Two-electron density-matrix bounds for metaboric acid (HOBO) with B–O2 at 2.1 Å, (10e, 9o)

The model geometry is planar Cs, with these bond lengths in Å: B–O1 1.32; B–O2 1.21; O1–H 0.96. Angles: O1–B–O2 180°, H–O1–B 117°. From there B–O2 is set to 2.1 Å, the pieces moving rigidly. H is the Coulomb Hamiltonian of 10 electrons in the 9 natural orbitals of a ¹A′ CASSCF/def2-SVP solution, with 6 inner orbitals (6 a′) kept full. This finite model is defined by its integrals in double precision, and its lower bounds say nothing about the continuum.

Orbitals (Cs labels; main atomic weights):
1 (a″): O1 2pπ
2 (a′): σ(O1–H); O1 2p 62%, H 1s 27%
3 (a″): O2 2pπ
4 (a′): in-plane π(B–O2); O2 2p 88%, B 2p 12%
5 (a′): σ(B–O2); O2 2p 44%, B 2s 35%
6 (a′): σ*(B–O2); O2 2p 55%, B 2s 31%
7 (a′): in-plane π*(B–O); B 2p 74%, O2 2p 12%, non-valence 10%
8 (a″): π*(B–O); B 2p 72%, O1 2p 9%, non-valence 13%
9 (a′): σ*(O1–H); H 1s 61%, O1 2p 21%

The determinant Φ with occupations |222220000⟩ lies at −174.6070 hartree. E is H's lowest singlet eigenvalue, in millihartree (mEh) from there, and −E will be called the correlation energy. How closely does each positivity condition bound E, and what does it forbid?

Energy bounds are rounded outwards (lower ones down, upper ones up). The gaps and percentages that follow come from the printed numbers, and are rounded down where marked ≥.

⟨H⟩ is linear in the one- and two-electron density matrices (the moments), so its minimum under conditions that every state obeys is a lower bound, here certified in interval arithmetic. The minimizing moments are called the optimum. With annihilators a, occupations n = a†a and their total N, ⟨B†B⟩ ≥ 0 for any linear combination B of monomials aa (D), a†a† (Q) or a†a (G). For aaa (T1) or a†aa (T2), the three-electron terms cancel in ⟨B†B + BB†⟩ ≥ 0. The moments are spin-invariant, and obey the sum rules ⟨X(N − 10)⟩ = ⟨XS_z⟩ = 0 for X = 1 or a†a. So the 10 electrons form 15 singlet and 30 triplet pairs, and the 8 holes 10 and 18. The 918 distinct moments fill blocks of these sizes.
operators | A′ | A″
D, Q, spin 0 | 27 | 18
D, Q, spin 1 | 18 | 18
G, spin 0 | 45 | 36
G, spin 1 | 45 | 36
T1, spin 1/2 | 124 | 116
T1, spin 3/2 | 38 | 46
T2, spin 1/2 | 378 | 351
T2, spin 3/2 | 162 | 162

H couples Φ by V = 241 mEh to a function with occupations |222111100⟩ that lies Δ = 807 above it, so those two alone reach about Δ/2 − √(V² + Δ²/4) = −66. Full CI (2,688 ¹A′ functions) gives a state Ψ with the leading weights |222220000⟩ 0.838, |222111100⟩ 0.038, |222202000⟩ 0.033, |221211010⟩ 0.021, |221120110⟩ 0.013, |222020200⟩ 0.011 and occupations 1.995, 1.981, 1.936, 1.895, 1.840, 0.171, 0.100, 0.064, 0.018. Ψ proves E ≤ −188.35 and is numerically exact, so a lower bound's gap to that is its own slack. Among cheaper upper bounds, CISD (123 functions) gives −158, CISDT (545 functions) gives −170.1 and CISDTQ (1,401 functions) gives −185.5.

In the ladder, Pauli caps each spin orbital at one electron. An eigenvalue is the least value of a condition's mean square over B with coefficients of norm 1, and the last column has those below −10⁻⁵ of the next two conditions, at each optimum.
conditions | E ≥ | gap | gap over −E | seconds | eigenvalues
D | −12618 | 12429.65 | 6599% | 0.4 | Q −4.0, G −20
D+Pauli | −10206 | 10017.65 | 5319% | 0.8 | Q −1.0, G −7.1
DQ | −1866 | 1677.65 | 891% | 0.6 | G −2.8, T1 −0.50
DG | −228.3 | 39.95 | 21% | 0.5 | Q −0.12, T1 −0.12
DQG | −210.9 | 22.55 | 12% | 0.6 | T1 −0.025, T2 −0.031
DQG+T1 | −199.78 | 11.43 | 6.1% | 1.9 | T2 −0.013
DQG+T2 | −191.13 | 2.78 | 1.5% | 14 | T1 −0.00006
DQG+T1+T2 | −191.12 | 2.77 | 1.5% | 17 | –

D alone lets orbital 2 [σ(O1–H)] hold 4.46 electrons, and Pauli closes 19% of the D gap.

The D+Pauli optimum violates Q, for example on orbital 1 [O1 2pπ]. For B = a†₁↑a†₁↓, B†B = (1−n₁↑)(1−n₁↓) = 1 − n₁↑ − n₁↓ + n₁↑n₁↓ has the mean 0.001 in Ψ, but −0.934 in that optimum. In all, Q closes 83% of the D+Pauli gap. Imposing this inequality alone gives E ≥ −9351, or 10% of the gain from Q.

The DQ optimum violates G, for example on orbitals 1 [O1 2pπ] and 4 [in-plane π(B–O2)]. For B = a†₁↑a₄↑, B†B = (1−n₁↑)n₄↑ = n₄↑ − n₁↑n₄↑ has the mean 0.003 in Ψ, but −0.408 in that optimum. In all, G closes 99% of the DQ gap. Imposing this inequality alone gains next to nothing. All of G on these 2 orbitals gains next to nothing.

The DG optimum violates Q, for example on orbitals 3 [O2 2pπ] and 4 [in-plane π(B–O2)]. Take B₁ = a†₄↑a†₄↓ and B₂ = a†₃↑a†₃↓.
rounded mean of | Ψ | DG
B₁†B₁ = (1−n₄↑)(1−n₄↓) = 1 − n₄↑ − n₄↓ + n₄↑n₄↓ | 0.022 | −0.001
B₂†B₂ = (1−n₃↑)(1−n₃↓) = 1 − n₃↑ − n₃↓ + n₃↑n₃↓ | 0.011 | −0.005
B₁†B₂ = a₄↓a₄↑a†₃↑a†₃↓ = a†₃↑a†₃↓a₄↓a₄↑ | 0.005 | −0.042
The last column's −0.005 for B₂ is already impossible, and the cross term makes it worse. For B = B₁ + B₂, ⟨B†B⟩ = −0.001 − 0.005 − 2×0.042 = −0.090, against 0.043 in Ψ. In all, Q closes 44% of the DG gap. Imposing this 2×2 block alone gives E ≥ −226.8, or 8.6% of the gain from Q. All of Q on these 2 orbitals gives E ≥ −226.8, or 8.6% of that gain.

The DQG optimum violates T1, for example on orbitals 4 [in-plane π(B–O2)], 5 [σ(B–O2)] and 7 [in-plane π*(B–O)]. Take B₁ = a₇↓a₅↑a₄↑ and B₂ = a₇↑a₅↓a₄↑ (braces are anticommutators).
rounded mean of | Ψ | DQG
{B₁†, B₁} = n₄↑n₅↑n₇↓ + (1−n₄↑)(1−n₅↑)(1−n₇↓) = 1 − n₄↑ − n₅↑ − n₇↓ + n₄↑n₅↑ + n₄↑n₇↓ + n₅↑n₇↓ | 0.016 | 0.006
{B₂†, B₂} = n₄↑n₅↓n₇↑ + (1−n₄↑)(1−n₅↓)(1−n₇↑) | 0.009 | 0.003
{B₁†, B₂} = [n₄↑ + (1−n₄↑)]a†₅↑a†₇↓a₇↑a₅↓ = a†₅↑a†₇↓a₇↑a₅↓ | 0.006 | 0.011
In the last column the cross term's size exceeds the Cauchy–Schwarz limit √(0.006×0.003) = 0.004. For B = B₁ − B₂, ⟨B†B + BB†⟩ = 0.006 + 0.003 − 2×0.011 = −0.013, against 0.013 in Ψ. In all, T1 closes 49% of the DQG gap. Imposing this 2×2 block alone gains next to nothing. All of T1 on these 3 orbitals gives E ≥ −210.7, or 1.8% of the gain from T1.

The DQG optimum violates T2, for example on orbitals 4 [in-plane π(B–O2)], 5 [σ(B–O2)], 6 [σ*(B–O2)] and 7 [in-plane π*(B–O)]. Take B₁ = a†₄↓a₇↑a₅↑ and B₂ = a†₇↓a₇↑a₆↑.
rounded mean of | Ψ | DQG
{B₁†, B₁} = (1−n₄↓)n₅↑n₇↑ + n₄↓(1−n₅↑)(1−n₇↑) = n₄↓ − n₄↓n₅↑ − n₄↓n₇↑ + n₅↑n₇↑ | 0.061 | 0.073
{B₂†, B₂} = n₆↑n₇↑(1−n₇↓) + (1−n₆↑)(1−n₇↑)n₇↓ | 0.016 | 0.004
{B₁†, B₂} = [n₇↑ + (1−n₇↑)]a†₅↑a†₇↓a₆↑a₄↓ = a†₅↑a†₇↓a₆↑a₄↓ | 0.022 | 0.031
In the last column the cross term's size exceeds the Cauchy–Schwarz limit √(0.073×0.004) = 0.017. For B = B₁ − 2B₂, ⟨B†B + BB†⟩ = 0.073 + 4×0.004 − 4×0.031 = −0.035, against 0.037 in Ψ. In all, T2 closes 88% of the DQG gap. Imposing this 2×2 block alone gives E ≥ −210.6, or 1.5% of the gain from T2. All of T2 on these 4 orbitals gives E ≥ −208.5, or 12% of that gain.

The DQG+T1 optimum violates T2, for example on orbitals 2 [σ(O1–H)], 5 [σ(B–O2)] and 9 [σ*(O1–H)]. For B = a†₅↑a₉↑a₂↑, {B†, B} = n₂↑(1−n₅↑)n₉↑ + (1−n₂↑)n₅↑(1−n₉↑) = n₅↑ − n₂↑n₅↑ + n₂↑n₉↑ − n₅↑n₉↑ has the mean 0.0003 in Ψ, but −0.0016 in that optimum. In all, T2 closes 76% of the DQG+T1 gap. Imposing this inequality alone gives E ≥ −199.74, or 0.5% of the gain from T2. All of T2 on these 3 orbitals gives E ≥ −199.73, or 0.6% of that gain.

The optima's moments, here and above, are uncertified. In this selection, n with no arrow counts both spins, and S is an orbital's spin.
rounded mean of | Ψ | DQG+T1+T2 | DQG+T1 | DQG | DQ
n₁ | 1.995 | 1.994 | 1.989 | 1.982 | 1.040
n₂ | 1.981 | 1.981 | 1.980 | 1.978 | 1.000
n₃ | 1.936 | 1.931 | 1.923 | 1.920 | 1.080
n₄ | 1.895 | 1.888 | 1.880 | 1.877 | 1.003
n₅ | 1.840 | 1.835 | 1.828 | 1.815 | 1.555
n₆ | 0.171 | 0.174 | 0.189 | 0.208 | 1.159
n₇ | 0.100 | 0.108 | 0.114 | 0.119 | 1.005
n₈ | 0.064 | 0.069 | 0.075 | 0.078 | 1.158
n₉ | 0.018 | 0.019 | 0.022 | 0.023 | 1.000
a†₆↑a†₆↓a₅↓a₅↑ | −0.187 | −0.188 | −0.199 | −0.208 | 0.037
a†₇↑a†₇↓a₄↓a₄↑ | −0.108 | −0.112 | −0.121 | −0.135 | 0.068
a†₉↑a†₉↓a₂↓a₂↑ | −0.088 | −0.088 | −0.089 | −0.093 | 0.005
S₄·S₇ | −0.032 | −0.034 | −0.035 | −0.030 | −0.002
S₅·S₆ | −0.030 | −0.029 | −0.036 | −0.027 | −0.059

So −191.12 ≤ E ≤ −188.35. CISD provably holds at least 158/210.9 ≥ 74.9% of the correlation energy by DQG, and 158/191.12 ≥ 82.6% by DQG+T1+T2.